Second-order bounds on the C2–O6 π bond order in maleimide

Maleimide, C₄H₃NO₂, is the planar ring NH–C(O)–CH–CH–C(O), numbered 1 to 5 in that order, with O6 on C2 and O7 on C5. The ring atoms lie on a circle in the yz plane, with z pointing from its centre to N1 and numbers increasing from +z towards +y, and outside bonds are radial. Its bonds, and their symmetric copies, are N1–C2 = 1.40, C2–C3 = 1.50, C3–C4 = 1.35, C2–O6 = 1.21, N–H = 1.01 and C–H = 1.09 Å. Ĥ is the Coulomb Hamiltonian of 8 π electrons (42 more are frozen) in 7 orbitals: π₁² π₂² π₃² π₄² of Hartree–Fock (RHF) in cc-pVDZ, and the 3 virtual π combinations closest to the STO-3G space. Its rounded integrals define a finite-basis problem, not the continuum one. Energies are in Eh, with totals counted from E(RHF) = −357.433 Eh. The Fock levels are π₁ −0.644 (30% on N1), π₂ −0.551 (31% each on O6 and O7), π₃ −0.433 (54% on N1), π₄ −0.422 (42% each on C3 and C4), π₅ 0.111 (21% each on C3 and C4), π₆ 0.313 (30% each on C2 and C5) and π₇ 0.340 (28% each on C3 and C4). Percentages are uncertified weights of orbitals on atoms and, below, of vectors in excitations i → a of the RHF determinant (only the largest are listed).

ψ is the lowest of 254 ¹A₁ states (in C₂v), and A is the C2–O6 π bond order, ½(u†v + v†u) summed over spin, for their atomic p_x orbitals u and v, averaged over its C₂v images. Operators are projected on these states. Atomic orbitals are the valence STO-3G functions, projected on the active orbitals and Löwdin-orthogonalized. Enclose ⟨A⟩ in ψ with a width quadratic in the error of the trial states φ: the normalized Møller–Plesset wavefunctions through a given order. A sharp floor under the second level may be used. Bounds are rounded outwards. Widths are taken from the printed bounds; other table entries, intermediate steps and diagnostics use unrounded values.

As exceptions, shares of the width and ratios quoted in the text come from the printed numbers. The bound s on the sine of φ's angle to ψ is rounded up.

The one-electron matrix of A has the rounded eigenvalues −0.25 (×2), 0 (×3), 0.25 (×2). Filling the unrounded ones from either end with 4 pairs gives A₋ = −1 ≤ A ≤ A₊ = 1. The second ¹A₁ level (33% π₂ → π₅), rounded down, is β = 0.297. A verified Cholesky factorization of Ĥ − β plus a rank-one term proves that only ψ lies below it (this step needs the whole matrix, and is not timed below). Let E and a be the means in φ, r = (Ĥ − E)φ, σ = ‖r‖ and f = (A − a)φ. By Temple and Eckart, the sine of φ's angle to ψ is at most s = σ/√(σ² + (β − E)²).

For x ⊥ φ, subtracting [Ĥ, |x⟩⟨φ| − |φ⟩⟨x|] from A leaves ⟨A⟩ unchanged since ψ is an eigenstate (the hypervirial theorem). In φ, the mean becomes a′ = a − 2⟨r, x⟩ and the spread ρ = ‖f − Kx‖, where K is Ĥ − E projected off φ. Splitting ψ along and across φ then puts ⟨A⟩ between a′ ∓ 2sρ + s²(A∓ − a′ ∓ 2σ‖x‖), and solving Kx ≈ f removes the term linear in s.

Order 4 has E = −0.0750 and σ = 0.01541, so s = 0.01541/√(0.01541² + 0.3720²) ≈ 0.0414. It has a = 0.80917, ‖f‖ = 0.2632 and ⟨r, f⟩ = 0.000723. On f, K has mean 0.90616 and root mean square 0.95066, so the best multiple is x = (0.90616/0.95066²) f = 1.00 f, with ρ = 0.2632×√(1 − (0.90616/0.95066)²) ≈ 0.0796. With x minimizing ρ among m vectors f, Kf, …:
m | ms | ρ | ‖x‖ | a′ | 2sρ | lower | upper
0 | – | 0.263 | 0 | 0.80917 | 0.0218 | 0.784 | 0.832
1 | 1 | 0.0796 | 0.264 | 0.80772 | 0.00659 | 0.798 | 0.815
2 | 5 | 0.0348 | 0.333 | 0.80803 | 0.00288 | 0.8020 | 0.8113
4 | 9 | 0.00742 | 0.364 | 0.80831 | 0.000615 | 0.8045 | 0.8093
8 | 14 | 0.000598 | 0.367 | 0.80821 | 4.95×10⁻⁵ | 0.8050 | 0.8087
16 | 19 | 2.62×10⁻⁶ | 0.367 | 0.80820 | 2.17×10⁻⁷ | 0.8050 | 0.8086

At m = 8 the bounds are 0.80821 − 4.95×10⁻⁵ − 0.00171×(1.808 + 0.011) and 0.80821 + 4.95×10⁻⁵ + 0.00171×(0.192 + 0.011). The two terms in ρ are then 2.7% of the width, against 91% at m = 0. The last x is 46% π₃ → π₆, 15% π₄ → π₆ and 5.6% π₂ → π₇, and its largest contributions to a′ − a are 0.00035 (π₃ → π₆), 0.00017 (π₄ → π₆) and −0.00016 (π₂ π₄ → π₅ π₆).

Diagonalization gives 0.807987, from which these errors are counted. Each row uses the first m within 15% of its best width (before clipping to A's range), and the last column divides its width by 0.0286, the distance from RHF's 0.8366 to the uncertified true 0.8080 (A₋ or A₊ marks a bound no better than that):
φ | dimension | σ | s | error of a | of the last a′ | width at m = 0 | m used | lower | upper | relative width
RHF | 1 | 0.257 | 0.654 | 0.029 | 0.055 | 1.3 | 2 | −0.1 | A₊ | 38
order 1 | 49 | 0.108 | 0.289 | 0.013 | 0.012 | 0.44 | 4 | 0.65 | 0.85 | 7.0
order 2 | 218 | 0.0537 | 0.144 | 0.0056 | 0.0029 | 0.19 | 4 | 0.770 | 0.819 | 1.7
order 3 | 254 | 0.0286 | 0.0768 | 0.0026 | 0.00078 | 0.092 | 8 | 0.797 | 0.811 | 0.49
order 4 | 254 | 0.0154 | 0.0414 | 0.0012 | 0.00021 | 0.048 | 8 | 0.8050 | 0.8087 | 0.13
order 6 | 254 | 0.00420 | 0.0113 | 0.00024 | 1.5×10⁻⁵ | 0.014 | 8 | 0.80776 | 0.80804 | 0.0098
order 8 | 254 | 0.00104 | 0.00280 | 5.5×10⁻⁵ | 1.0×10⁻⁶ | 0.0031 | 16 | 0.807974 | 0.807990 | 0.00056

From order 1 to order 8, s falls 100-fold, the plain width 140-fold and the corrected one 12000-fold. The RHF value, 0.8366242, is first excluded by order 2, and order 8 proves that correlation in this space lowers ⟨A⟩ by 0.028634 to 0.028651. Of the uncertified shift, −0.0286, changes of occupation (chiefly π₂ −0.048, π₄ −0.076, π₅ +0.092, π₆ +0.041 and π₇ +0.046) supply −0.0416. The other 0.0130 is off-diagonal, A_pq times the density matrix, with its largest terms from π₁–π₃ (2×0.114×(−0.0213) ≈ −0.0049), π₄–π₆ (2×0.0665×0.0349 ≈ 0.0046) and π₃–π₆ (2×0.117×0.0171 ≈ 0.0040).